Four electrons in a box with a barrier, in one dimension

Four electrons (ħ = m = 1) move in the continuum between hard walls at x = ±3, in the potential v(x) = 0.5χ[0.5, 1.5], where χ is 1 on its interval and 0 elsewhere. They have the softened Coulomb repulsion w(r) = 2/√(r² + 0.25). E is the lowest singlet, and E′ the lowest triplet.

Bounds, including those on w, one-electron levels and Onsager's cost, are rounded outwards (lower ones down, upper ones up). Gaps and the percentage recovered come from the printed numbers.

The lowest one-electron levels are:
orbital | free wavenumber | energy to first order in v | certified at least
1 | (1/6)π | 0.137 + 0.123 | 0.224
2 | (1/3)π | 0.548 + 0.118 | 0.682
3 | (1/2)π | 1.234 + 0.030 | 1.262
4 | (2/3)π | 2.193 + 0.101 | 2.298
5 | (5/6)π | 3.427 + 0.091 | 3.525
6 | π | 4.935 + 0.083 | 5.016
Dropping w gives E ≥ 2 × 0.224 + 2 × 0.682 = 1.812, and w ≥ w(6) ≥ 0.332 for each of six pairs raises that to 3.804.

Onsager: w is positive definite, so the four electrons with countercharges 0.8, 1, 0.9 and 0.8 at −2, −1, 1 and 2 have energy ≥ 0, self-terms included. In place of their repulsion, v gains 0.8w(|x + 2|) + w(|x + 1|) + 0.9w(|x − 1|) + 0.8w(|x − 2|), at a cost of ½(4 + 0.8² + 1² + 0.9² + 0.8²)w(0) + 1.52w(1) + 0.9w(2) + 1.52w(3) + 0.64w(4) ≤ 19.090. The new levels give E ≥ 2 × 5.917 + 2 × 6.442 − 19.090 = 5.628, recovering 49% of w's effect (about 7.84).

A preliminary trial state gives E ≤ 9.67. Bazley's inequality w ≥ P[P(w + c)⁻¹P]⁻¹P − c holds for any projection P and shift c > 0. If P keeps the orbital products with energy under the cutoff 9.67 + 6c, all others stay at or above 9.67, and a finite matrix gives the bound. Projected singly, the pairs in the orbitals (1,1,2,2), even or odd under exchange, would trade means for harmonic means:
pair | number | ⟨w⟩ | 1/⟨1/(w + 0.15)⟩ − 0.15
(1,1) even | 1 | 2.088 | 1.593
(1,2) odd | 3 | 1.483 − 0.500 ≈ 0.983 | 0.849
(1,2) even | 1 | 1.483 + 0.500 ≈ 1.983 | 1.461
(2,2) even | 1 | 1.784 | 1.126
First order is about 1.812 + 2.088 + 3 × 0.983 + 1.983 + 1.784 ≈ 10.616. The cutoff 10.57 keeps 91 singlets and gives 9.626. The best trial state's main configurations in the first eight orbitals have these uncertified weights.
orbitals | energy | in that matrix's lowest state | in the best trial state
(1,1,2,2) | 2 × 0.224 + 2 × 0.682 = 1.812 | 0.6872 | 0.6846
(1,2,2,3) | 0.224 + 2 × 0.682 + 1.262 = 2.850 | 0.1267 | 0.1229
(1,1,2,4) | 2 × 0.224 + 0.682 + 2.298 = 3.428 | 0.0519 | 0.0504
(1,1,3,3) | 2 × 0.224 + 2 × 1.262 = 2.972 | 0.0335 | 0.0349
(1,2,3,4) | 0.224 + 0.682 + 1.262 + 2.298 = 4.466 | 0.0143 | 0.0154
(1,2,2,5) | 0.224 + 2 × 0.682 + 3.525 = 5.113 | 0.0132 | 0.0129
(1,1,2,6) | 2 × 0.224 + 0.682 + 5.016 = 6.146 | 0.0093 | 0.0097
all others | – | 0.0639 | 0.0692

Rayleigh–Ritz gives upper bounds, and gaps are relative to w's effect, 7.84.
c | cutoff | states | lower | upper | gap | time
0.15 | 10.57 | 91 | 9.626 | 9.666 | 0.51% | 70 ms
1 | 15.67 | 225 | 9.6464 | 9.6547 | 0.11% | 0.13 s
3 | 27.67 | 786 | 9.65226 | 9.65320 | 0.012% | 0.61 s
At the fixed cutoff 15.67, c = 0.05 gives 9.6424, c = 0.5 gives 9.6447, c = 1 gives 9.6464 and c = 1.1 gives only the omitted states' 15.67 − 6 × 1.1 = 9.07. Altogether 9.65226 ≤ E ≤ 9.65320.

The same method encloses the other states.
state | bound without w | main orbitals and weight | lower | upper | minus E
lowest triplet | 2.392 | (1,1,2,3), 74% | 10.01735 | 10.01830 | [0.36415, 0.36604]
lowest quintet | 4.466 | (1,2,3,4), 92% | 11.081232 | 11.081298 | [1.428032, 1.429038]
The ratio of the quintet's excitation energy to the triplet's lies in [3.901, 3.925].

Other repulsions give:
w | E | E′ − E
0.2/√(r² + 0.25) | [2.67943, 2.67955] | [0.54169, 0.54192]
0.5/√(r² + 0.25) | [3.92813, 3.92854] | [0.49920, 0.50000]
1/√(r² + 0.25) | [5.91557, 5.91635] | [0.44495, 0.44823]
3/√(r² + 0.25) | [13.1651, 13.1667] | [0.2955, 0.2999]